Temple's inequality by Wick ordering in two dimensions

(a) A particle in two dimensions has H = −∇² + V with V = 2x⁴ + y⁴/10 − x²y/2 + 4x² − xy/4 + y² (ħ²/2m = 1). E₀ is its lowest energy. Enclose E₀ from the mean and variance of H in a Gaussian.
(b) As in (a), with V = 2x⁴ + y⁴/10 − x²y/2 + 4x² − xy/4 + 4y².

Bounds are rounded outwards (lower ones down, upper ones up), and energy variances are rounded up. Gaps and percentages come from the rounded numbers as printed.

(a) The ground state is unchanged by every reversal of coordinates that keeps V; let E₁ be the next such level. With V₀ = 4x² + y²,
  V − V₀ = 2(x² − y²/8 − 1/8)² + (11/160)(y² − 5/11)² + (1/2)(xy − x/2 − 1/4)² + (3/8)(x − 1/6)² − 23/264
V₀'s first such excited state is the one that grows as y times its Gaussian, at 2 + 1 + 2 = 5, so E₁ ≥ 5 − 23/264 > 49/10 = ρ. If E₁ ≥ ρ, then (H − E₀)(H − ρ) ≥ 0, so a state of mean energy η < ρ and variance σ² gives Temple's bounds η − σ²/(ρ − η) ≤ E₀ ≤ η.

If a Gaussian φ² gives x the variance α, the Wick powers :x²: = x² − α, :x³: = x³ − 3αx and :x⁴: = x⁴ − 6αx² + 3α² are orthogonal, with ⟨(:xⁿ:)²⟩ = n!αⁿ. Mixed powers are their products. In them, the constant term of Hφ/φ is η and the rest gives σ².

Take φ = e^(−3x²/2 − y²/2), with variances (1/6, 1/2). Then
  Hφ/φ = 2x⁴ + y⁴/10 − x²y/2 − 5x² − xy/4 + 4
    = 2:x⁴: + (1/10):y⁴: − (1/2):x²y: − 3:x²: − (1/4):xy: + (3/10):y²: − (1/12):y: + 409/120
  σ² = 2²(1/54) + (1/10)²(3/2) + (1/2)²(1/36) + 3²(1/18) + (1/4)²(1/12) + (3/10)²(1/2) + (1/12)²(1/2) ≤ 0.65
with 77% of that from :x²:. So η = 409/120 and E₀ ≥ 409/120 − 0.65/(49/10 − 409/120) = 63851/21480 > 2.972.

Take φ = e^(−5x²/4 − 7y²/12), with variances (1/5, 3/7). Then
  Hφ/φ = 2x⁴ + y⁴/10 − x²y/2 − 9x²/4 − xy/4 − 13y²/36 + 11/3
    = 2:x⁴: + (1/10):y⁴: − (1/2):x²y: + (3/20):x²: − (1/4):xy: − (131/1260):y²: − (1/10):y: + 12337/3675
  σ² = 2²(24/625) + (1/10)²(1944/2401) + (1/2)²(6/175) + (3/20)²(2/25) + (1/4)²(3/35) + (131/1260)²(18/49) + (1/10)²(3/7) ≤ 0.186
with 83% of that from :x⁴:. So η = 12337/3675 and E₀ ≥ 12337/3675 − 0.186/(49/10 − 12337/3675) > 3.236.

So 3.236 ≤ E₀ ≤ 3.358, a gap of 3.6% of the zero-point energy. Numerically (uncertified) E₀ ≈ 3.3457. On the same scale the lower bounds 2.972 and 3.236 miss it by 11% and 3.3%, and the upper bounds 3.409 and 3.358 by 1.9% and 0.37%.

(b) With V₀ = 4x² + 4y²,
  V − V₀ = 2(x² − y²/8 − 1/8)² + (11/160)(y² − 5/11)² + (1/2)(xy − x/2 − 1/4)² + (3/8)(x − 1/6)² − 23/264
V₀'s first such excited state is the one that grows as x times its Gaussian, at 2 + 2 + 4 = 8, so E₁ ≥ 8 − 23/264 > 79/10 = ρ.

Take φ = e^(−3x²/2 − y²), with variances (1/6, 1/4). Then
  Hφ/φ = 2x⁴ + y⁴/10 − x²y/2 − 5x² − xy/4 + 5
    = 2:x⁴: + (1/10):y⁴: − (1/2):x²y: − 3:x²: − (1/4):xy: + (3/20):y²: − (1/12):y: + 2089/480
  σ² = 2²(1/54) + (1/10)²(3/32) + (1/2)²(1/72) + 3²(1/18) + (1/4)²(1/24) + (3/20)²(1/8) + (1/12)²(1/4) ≤ 0.586
with 85% of that from :x²:. So η = 2089/480 and E₀ ≥ 2089/480 − 0.586/(79/10 − 2089/480) > 4.186.

Take φ = e^(−5x²/4 − y²), with variances (1/5, 1/4). Then
  Hφ/φ = 2x⁴ + y⁴/10 − x²y/2 − 9x²/4 − xy/4 + 9/2
    = 2:x⁴: + (1/10):y⁴: − (1/2):x²y: + (3/20):x²: − (1/4):xy: + (3/20):y²: − (1/10):y: + 3447/800
  σ² = 2²(24/625) + (1/10)²(3/32) + (1/2)²(1/50) + (3/20)²(2/25) + (1/4)²(1/20) + (3/20)²(1/8) + (1/10)²(1/4) ≤ 0.17
with 90% of that from :x⁴:. So η = 3447/800 and E₀ ≥ 3447/800 − 0.17/(79/10 − 3447/800) > 4.261.

So 4.261 ≤ E₀ ≤ 4.309, a gap of 1.1% of the zero-point energy. Numerically (uncertified) E₀ ≈ 4.3009. On the same scale the lower bounds 4.186 and 4.261 miss it by 2.7% and 0.93%, and the upper bounds 4.353 and 4.309 by 1.2% and 0.19%.